Two biased qubits with Heisenberg exchange, and one mode with anisotropic coupling

With Pauli matrices X, Y, Z and an untruncated oscillator a, in units of a's quantum,
H = 0.1(X₁ + X₂) + Z₁ + Z₂ + 0.25(X₁X₂ + Y₁Y₂ + Z₁Z₂) + a†a + [(0.4X₁ + 0.2iY₁ + 0.2X₂ + 0.1iY₂)a† + h.c.].
Bound the ground energy E from below, by sums of squares and by constraints on the ground state's moments.

Bounds are rounded outwards (lower ones down, upper ones up). Gaps and percentages come from the printed numbers.

H is real. A Ritz state with up to 6 quanta gives E ≤ −1.91885491, which is S ≈ 0.159 below the uncoupled level at −1.760. Dropping the square A†A with A = 0.4X₁ + 0.2iY₁ + 0.2X₂ + 0.1iY₂ + a leaves −0.25 + 0.1(X₁ + X₂) + 1.16Z₁ + 1.04Z₂ + 0.09X₁X₂ + 0.21Y₁Y₂ + 0.25Z₁Z₂, so E ≥ −2.2139, a gap of 1.9 S.

Any other squares A†A may be dropped too, if what remains acts on the qubits alone. Letting A combine a, a† and qubit operators of the same symmetry gives −1.9263, closing 97% of that gap. Further terms in A, the best pair first, with the runners-up in brackets:
Z₁a and Z₁a†: −1.91902, 99.9% closed (in their place, the pair with Z₁Z₂a would reach about −1.91920 and that with X₁X₂a −1.92013).

Pruned and rounded, such a certificate is H = R + Σ Qᵢⱼvᵢ†vⱼ, with Q positive semidefinite and given by its lower triangle:
v = (X₁, iY₁, X₂, iY₂, Z₂, a, a†, Z₁a),
Q = [0.398; −0.341, 0.343; 0.221, −0.196, 0.126; −0.215, 0.21, −0.125, 0.132; −0.055, 0.063, −0.033, 0.038, 0.013; 0.213, 0.014, 0.092, −0.015, 0.034, 0.897; 0.187, −0.186, 0.108, −0.115, −0.034, 0, 0.102; 0, 0, 0, 0, 0, 0, 0, 0.001].
Expanding reproduces H's terms with oscillators, here up to adjoints:
X₁a: 0.213 + 0.187 = 0.4
iY₁a: −0.014 − 0.186 = −0.2
X₂a: 0.092 + 0.108 = 0.2
iY₂a: 0.015 − 0.115 = −0.1
a†a: 0.897 + 0.102 + 0.001 = 1
Z₂a: 0.034 − 0.034 = 0
What remains is R = −1.114 + 0.1X₁ + 0.318Z₁ + 0.024X₂ + 0.75Z₂ − 0.192X₁X₂ + 0.11X₁Z₂ − 0.17Y₁Y₂ + 0.25Z₁Z₂, whose lowest eigenvalue gives E ≥ −1.933. This short version closes 95% of the first gap.

Allowing every A that is linear in the oscillator is the same as minimizing ⟨H⟩ over moments of degree 2 with all ⟨A†A⟩ ≥ 0, and gives −1.91885493. An eigenstate also has ⟨[H, O]⟩ = 0.
A ground state has ⟨O†[H, O]⟩ ≥ 0 as well, since O cannot lower its energy. One case limits the fourth moment:
O = a²: ⟨0.8X₁a†²a + 0.4iY₁a†²a + 0.4X₂a†²a + 0.2iY₂a†²a + 2a†²a²⟩ ≤ 0.

With O running over the products whose commutator fits the degree, and ⟨Oᵢ†[H, Oⱼ]⟩ a positive matrix, these constraints leave the bound at −1.91885493, a gap of 1.3e-7 S, both at degree 2 (51 moments, 20 ms) and at degree 4 (125 moments, 0.1 s). The solver's residuals are bounded with the ground state's ‖aᵏψ‖ ≤ 0.9ᵏ, which follows from taking those powers for O. Maximizing ⟨H⟩ under all the constraints gives E ≤ −1.9188549 with no trial state.

With ⟨H⟩ held below the Ritz bound, the squares and commutators of degree 4, with the limits on fourth moments, enclose these moments of the equal mixture of ground states:
moment | optimum with squares of degree 2 (uncertified) | proved
⟨X₁⟩ | −0.128 | [−0.1285, −0.1284]
⟨Z₁⟩ | −0.901 | [−0.9006, −0.9005]
⟨X₂⟩ | −0.118 | [−0.1181, −0.1180]
⟨Z₂⟩ | −0.978 | [−0.9785, −0.9784]
⟨X₁X₂⟩ | 0.067 | [0.0673, 0.0674]
⟨Y₁Y₂⟩ | 0.015 | [0.0148, 0.0149]
⟨Z₁Z₂⟩ | 0.883 | [0.8834, 0.8835]
⟨X₁a⟩ | −0.229 | [−0.2288, −0.2287]
⟨iY₁a⟩ | 0.196 | [0.1959, 0.1960]